Weighted clusters for the spin-1/2 ring-exchange model on a bond-depleted triangular lattice, J = (1, 0.5), K = 0.05

Spins 1/2 sit on an infinite triangular lattice with 1/4 of its bonds removed. Its 2D cell has four sites (A, B1 to B3), and B1(0,−1) is B1 shifted by (0,−1) cells. Each cell's nine bonds form two symmetry classes:
class 1, J₁ = 1: B1–B2, B1–B3, B2–B3 (making triangles)
class 2, J₂ = 0.5: A–B1, A–B1(0,−1), A–B2, A–B2(−1,0), A–B3(−1,0), A–B3(0,−1) (making a connected net)
H = Σ J Sᵢ·Sⱼ + K Σ R counts each bond once, with K = 0.05 and ħ = 1. Each cell has a term R on the rings A–B1(0,−1)–B2(0,−1)–B3(0,−1), A–B1–B3–B2 and A–B2(−1,0)–B1(−1,0)–B3(−1,0). It is the cyclic permutation of the four spins plus its inverse. Bound the ground-state energy per site, e.

Bounds are rounded outwards (lower ones down, upper ones up), and a tiny safety margin can shift even round values. Gaps and percentages come from the printed numbers.

Let c₁, c₂ be the means of ⟨S·S⟩ over each class and r that of ⟨R⟩ over the rings. Then e = 0.75 c₁ + 0.75 c₂ + 0.0375 r. One bond has S·S = −3/4, 1/4 at total spin 0, 1, with levels −0.75, 0.25 in class 1; −0.375, 0.125 in class 2. R lies between −2 and 2. Term by term, e ≥ −(3/4) × 0.75 − (3/2) × 0.375 − (3/4) × 0.1 = −1.2000.

Any state bounds e from above. These repeat a unit along the given cell vectors, perhaps with commuting or disjoint gates on top, so that interval arithmetic can evaluate them on the infinite lattice.
optimized unit | repeated by | e ≤
twelve unentangled spins | (1,1) (1,−2) | −0.1828
one 12-site cluster | (1,1) (1,−2) | −0.3101
one 12-site cluster joined by three 4-site gates | (1,1) (1,−2) | −0.3107

For Anderson's cluster bound, spread one cell's total couplings, 3 for c₁, 3 for c₂ and 0.15 for r, over the matching terms in a cluster, to make an operator W. Averaged over its symmetry copies, ⟨W⟩ = 4e in the ground state, so e ≥ λ/4 for its lowest eigenvalue λ. The weights can be tuned, and other terms added with weights that cancel over equivalent places, since neither changes that average. These are six of 48 clusters tried with tuned weights, each the best trade-off of bound and simplicity in its size range, except IV, picked as a weaker contrast:
I, a class-1 triangle with its three neighbours: B1, B2, B3, A, A(1,0), A(0,1)
II, a class-2 bond with five of its seven neighbours and one further site: A, B1, B2, B3, B3(−1,0), B2(−1,0), A(0,1), A(1,0)
III, a triangle with its seven neighbours: A, B1, B2, B3, A(1,0), A(0,1), B3(−1,0), B3(0,−1), B1(0,−1), B2(−1,0)
IV, a class-2 hexagon with six of its twelve neighbours: A, B1, A(0,1), B2(−1,1), A(−1,1), B3(−1,0), B2, B3, B1(−1,0), B2(−1,0), B1(−1,1), B3(−1,1)
V, a class-2 bond with its seven neighbours and four further sites: A, B1, B2, B3, B3(−1,0), B2(−1,0), A(0,1), B3(0,−1), B1(0,−1), A(1,0), B1(−1,0), A(−1,1), A(−1,0)
VI, A with its six neighbours and seven further sites: A, B1, B2, B3(−1,0), B2(−1,0), B1(0,−1), B3(0,−1), B1(−1,0), B3, B2(0,−1), A(−1,0), A(1,0), A(−1,1), A(0,1)

The table has certified lower bounds on e, with the number of free weights in brackets. The gap is from a row's best bound to the best trial state's energy, relative to 0.3201, that state's depth below the infinite-temperature energy 0.009375.
cluster | sites | bonds by class | equal weights | tuned weights | added pair terms | added four-site terms | gap | seconds
I | 6 | 3+6 | −0.3376 | none free | none free | none free | 8.4% | <0.1
II | 8 | 4+8 | −0.3984 | −0.3291 (12) | −0.3287 (17) | −0.3279 (58) | 5.4% | 0.2
III | 10 | 5+10 | −0.4455 | −0.3221 (7) | −0.3216 (13) | −0.3195 (63) | 2.7% | 0.8
IV | 12 | 9+12 | −0.3633 | −0.3346 (2) | none free | −0.3294 (3) | 5.8% | 0.5
V | 13 | 7+14 | −0.3605 | −0.3203 (11) | −0.3190 (27) | not run | 2.6% | 2
VI | 14 | 9+14 | −0.3455 | −0.3193 (13) | −0.3181 (35) | not run | 2.3% | 5
On VI, tuned weights close 75% of the gap from −0.3455 and added pair terms 3.4%. The 10 sites of III beat the 12 of IV by 0.0099.

Number the sites of VI from 1 to 14. Each row's terms share its weight evenly.
for | terms | equal weight | mean in a ground state of that W | tuned weight
c₁ | 2–3, 4–5 | 2/3 | −0.593 | 1.028
c₁ | 2–9, 4–8 | 2/3 | −0.077 | 0.766
c₁ | 3–9, 5–8 | 2/3 | −0.077 | 0.766
c₁ | 6–7 | 1/3 | 0.250 | 0.216
c₁ | 6–10, 7–10 | 2/3 | −0.499 | 0.224
c₂ | 1–2, 1–4 | 3/7 | −0.036 | 0.711
c₂ | 1–3, 1–5 | 3/7 | −0.036 | 0.711
c₂ | 1–6, 1–7 | 3/7 | −0.481 | 0.436
c₂ | 2–14, 4–13 | 3/7 | −0.173 | 0.318
c₂ | 3–12, 5–11 | 3/7 | −0.173 | 0.318
c₂ | 8–11, 9–12 | 3/7 | −0.421 | 0.253
c₂ | 8–13, 9–14 | 3/7 | −0.421 | 0.253
r | 1–2–9–3, 1–5–8–4 | 3/70 | −0.390 | 0.038
r | 1–6–10–7 | 3/140 | 1.881 | 0
r | 11–8–4–5, 12–3–2–9 | 3/70 | 1.039 | 0.056
r | 13–8–5–4, 14–2–3–9 | 3/70 | 1.039 | 0.056
Equal weights let c₁ be −0.593 on 2–3 but 0.250 on the equivalent 6–7. Tuning gives these two terms the weights 0.51 and 0.22, and both means become −0.247 in a mixture of the tuned W's lowest states. For total Sᶻ = 0, 1, 2, 3, 4, W's lowest levels are −1.2774, −1.2774, −1.2756, −1.1749, −0.9643, and no other sector goes below the least of them. With these rounded weights, interval Cholesky factorization proves W ≥ −1.2774, so e ≥ −0.3194. The table's −0.3193 comes from a separate certificate, with the weights tuned to seven decimals.

That optimum still tells apart operators that the lattice makes equivalent. Added terms equalize the set below, the best of up to four tried, using three of the 22 further free weights.
added terms | mean beforehand | weight
S·S on 1–8, 1–9 | 0.117 | 0.061
S·S on 1–10 | 0.120 | 0.045
S·S on 2–12, 4–11 | 0.059 | −0.053
S·S on 3–14, 5–13 | 0.059 | −0.053
The 16 earlier weights are now 1.112, 0.897, 0.896, 0.09, 0.005, 0.719, 0.719, 0.344, 0.33, 0.33, 0.279, 0.279, 0.036, −0.022, 0.068, 0.068. With this rounding, W ≥ −1.2736, so e ≥ −0.3184, a gain of 0.001. The table's −0.3181 comes from a separate certificate, with all 35 free weights tuned to seven decimals.

The best lower bound is the table's entry for VI with added pair terms, whose certificate isn't printed. So −0.3181 ≤ e ≤ −0.3107, which is 0.1279 to 0.1353 below the unentangled state's −0.1828. Diagonalizing 20 sites with periods (2,−3) (1,1) gives an uncertified −0.3162.
uncertified mean | optimum of cluster VI | best trial state | difference × coefficient in e
c₁ | −0.2443 | −0.2477 | −0.0026
c₂ | −0.1994 | −0.1846 | 0.0111
r | 0.3904 | 0.3579 | −0.0012
The last column adds up to 0.0073, which differs from cluster VI's gap of 0.0074 owing to rounding.

Retuning cluster V, without added terms, at other values of K gives these bounds, beside its uncertified means:
K | e ≥ | c₁ | c₂ | r
−0.55 | −0.6249 | −0.18 | −0.15 | 0.92
−0.35 | −0.5055 | −0.25 | −0.19 | 0.69
−0.15 | −0.4059 | −0.25 | −0.19 | 0.64
0.25 | −0.5059 | −0.19 | −0.09 | −1.59
0.45 | −0.7471 | −0.20 | −0.07 | −1.62
0.85 | −1.2360 | −0.20 | −0.06 | −1.63
Used as a trial state at another K, the original ground state has energy e + (0.75 r)(K − 0.05), which can't be below that row's bound. Since e ≤ −0.3107, K = 0.25 gives r ≥ (−0.5059 + 0.3107)/0.15 ≥ −1.302 and K = −0.15 gives r ≤ (−0.4059 + 0.3107)/(−0.15) ≤ 0.635.